A sum of squares for the extended Hubbard model on a pentagon

The operator cᵢσ removes an electron of spin σ, with nᵢσ = c†ᵢσcᵢσ and nᵢ = nᵢ↑ + nᵢ↓. Summing over both spins, over all sites and over the bonds 1–2, 1–5, 2–3, 3–4, 4–5, H = −Σ t(c†ᵢσcⱼσ + h.c.) + Σ U nᵢ↑nᵢ↓ + Σ V nᵢnⱼ. There are N particles. Enclose the lowest eigenvalue E₀ for
  t = 1; U = 4; V = 1; N = 2

Bounds are rounded outwards (lower ones down, upper ones up). Unless stated otherwise, percentages come from the rounded numbers as printed.

The aim is to write the energy as a constant plus squares A†A, whose means cannot be negative. H is unchanged by complex conjugation, ↑ ↔ ↓ and the site permutations (1 2 3 4 5) and (1 2)(3 5). Average the ground state over the group that these generate, and write ≃ between operators that then have equal means. Then H ≃ −20c†₁↑c₂↑ + 20n₁↑n₁↓ + 10n₁↑n₂↑ + 10n₁↑n₂↓. Take
  A₁ = 10n₂↑ − n₅↑ − n₅↓ − 10c†₂↑c₁↑ − 12n₁↑n₁↓ + n₂↑n₃↑ + n₂↑n₃↓
    A₁†A₁ = 100n₁↑ + 100n₂↑ + n₅↑ + n₅↓ + 144n₁↑n₁↓ − 100n₁↑n₂↑ + 21n₂↑n₃↑ + 21n₂↑n₃↓ − 20n₂↑n₅↑ − 20n₂↑n₅↓ + 2n₅↑n₅↓ − 240n₁↑n₁↓n₂↑ + 24n₁↑n₁↓n₅↑ + 24n₁↑n₁↓n₅↓ + 2n₂↑n₃↑n₃↓ − 2n₂↑n₃↑n₅↑ − 2n₂↑n₃↑n₅↓ − 2n₂↑n₃↓n₅↑ − 2n₂↑n₃↓n₅↓ − 24n₁↑n₁↓n₂↑n₃↑ − 24n₁↑n₁↓n₂↑n₃↓ − (100c†₁↑c₂↑ + 10n₃↑c†₁↑c₂↑ + 10n₃↓c†₁↑c₂↑ − 10n₅↑c†₁↑c₂↑ − 10n₅↓c†₁↑c₂↑ + h.c.) ≃ 202n₁↑ − 200c†₁↑c₂↑ + 146n₁↑n₁↓ − 79n₁↑n₂↑ + 21n₁↑n₂↓ − 20n₁↑n₃↑ − 20n₁↑n₃↓ − 190n₁↑n₁↓n₂↑ − 2n₁↑n₂↑n₄↑ − 2n₁↑n₂↑n₄↓ − 4n₁↑n₂↓n₄↑ − 24n₁↑n₁↓n₂↑n₃↑ − 24n₁↑n₁↓n₂↑n₃↓
  A₂ = 4 − 2n₁↑ − 3n₁↓ − 4n₂↑ − 3n₂↓ − 3n₃↑ − 3n₃↓ − 3n₂↑n₂↓
    A₂² = 16 − 12n₁↑ − 15n₁↓ − 16n₂↑ − 15n₂↓ − 15n₃↑ − 15n₃↓ + 12n₁↑n₁↓ + 16n₁↑n₂↑ + 12n₁↑n₂↓ + 12n₁↑n₃↑ + 12n₁↑n₃↓ + 24n₁↓n₂↑ + 18n₁↓n₂↓ + 18n₁↓n₃↑ + 18n₁↓n₃↓ + 51n₂↑n₂↓ + 24n₂↑n₃↑ + 24n₂↑n₃↓ + 18n₂↓n₃↑ + 18n₂↓n₃↓ + 18n₃↑n₃↓ + 12n₁↑n₂↑n₂↓ + 18n₁↓n₂↑n₂↓ + 18n₂↑n₂↓n₃↑ + 18n₂↑n₂↓n₃↓ ≃ 16 − 88n₁↑ + 81n₁↑n₁↓ + 76n₁↑n₂↑ + 78n₁↑n₂↓ + 30n₁↑n₃↑ + 30n₁↑n₃↓ + 66n₁↑n₁↓n₂↑
  (Σn − 2) ≃ −2 + 10n₁↑, whose mean is 0
Let W = 3A₁†A₁ + 2A₂² − 43(Σn − 2), and compare it with the energy term by term:
operator | coefficient in W | in 30H
c†₁↑c₂↑ | 3·(−200) = −600 | −600
n₁↑n₁↓ | 3·146 + 2·81 = 600 | 600
n₁↑n₂↑ | 3·(−79) + 2·76 = −85 | 300
n₁↑n₂↓ | 3·21 + 2·78 = 219 | 300
n₁↑ | 3·202 + 2·(−88) − 43·10 = 0 | 0
n₁↑n₃↑ | 3·(−20) + 2·30 = 0 | 0
n₁↑n₃↓ | 3·(−20) + 2·30 = 0 | 0
n₁↑n₁↓n₂↑ | 3·(−190) + 2·66 = −438 | 0
n₁↑n₂↑n₄↑ | 3·(−2) = −6 | 0
n₁↑n₂↓n₄↑ | 3·(−4) = −12 | 0
n₁↑n₂↑n₄↓ | 3·(−2) = −6 | 0
n₁↑n₁↓n₂↑n₃↑ | 3·(−24) = −72 | 0
n₁↑n₁↓n₂↑n₃↓ | 3·(−24) = −72 | 0
1 | 2·16 − 43·(−2) = 118 | 0
So 30H ≃ W − 118 + 385n₁↑n₂↑ + 81n₁↑n₂↓ + 438n₁↑n₁↓n₂↑ + 6n₁↑n₂↑n₄↑ + 6n₁↑n₂↑n₄↓ + 12n₁↑n₂↓n₄↑ + 72n₁↑n₁↓n₂↑n₃↑ + 72n₁↑n₁↓n₂↑n₃↓. As ⟨W⟩ ≥ 0 and products of n's have means in [0, 1] and the other terms in [−½, ½], E₀ ≥ −59/15 ≥ −3.9334.

For an upper bound, fill the orbital (1, 1, 1, 1, 1) with both spins. Then γᵢⱼ = ⟨c†ᵢcⱼ⟩ for one spin is the sum of vᵢvⱼ/|v|² over the orbitals v, so γ₁₁ = γ₂₂ = γ₃₃ = γ₄₄ = γ₅₅ = γ₁₂ = γ₁₅ = γ₂₃ = γ₃₄ = γ₄₅ = 1/5. By Wick's theorem, ⟨nᵢnⱼ⟩ = γᵢᵢγⱼⱼ − γᵢⱼ², without the last term for opposite spins, so ⟨n₁↑n₁↓⟩ = ⟨n₂↑n₂↓⟩ = ⟨n₃↑n₃↓⟩ = ⟨n₄↑n₄↓⟩ = ⟨n₅↑n₅↓⟩ = ⟨n₁↑n₂↓⟩ = ⟨n₁↓n₂↑⟩ = ⟨n₁↑n₅↓⟩ = ⟨n₁↓n₅↑⟩ = ⟨n₂↑n₃↓⟩ = ⟨n₂↓n₃↑⟩ = ⟨n₃↑n₄↓⟩ = ⟨n₃↓n₄↑⟩ = ⟨n₄↑n₅↓⟩ = ⟨n₄↓n₅↑⟩ = 1/25, ⟨n₁↑n₂↑⟩ = ⟨n₁↓n₂↓⟩ = ⟨n₁↑n₅↑⟩ = ⟨n₁↓n₅↓⟩ = ⟨n₂↑n₃↑⟩ = ⟨n₂↓n₃↓⟩ = ⟨n₃↑n₄↑⟩ = ⟨n₃↓n₄↓⟩ = ⟨n₄↑n₅↑⟩ = ⟨n₄↓n₅↓⟩ = 0. This gives −20·(1/5) = −4 from the hopping and 30·(1/25) = 6/5 from the interaction. So ⟨H⟩ = −14/5 = −2.8.

Hence −3.9334 ≤ E₀ ≤ −2.8, a gap of 28% of the energy that the trial state gains by hopping (4). Numerically (uncertified) E₀ ≈ −3.2645, so the lower bound has 59% of the slack. Of the unrounded lower bound's slack in the ground state, in shares rounded to add up, the squares in turn hold 56%, 33%, and the leftover terms 11%.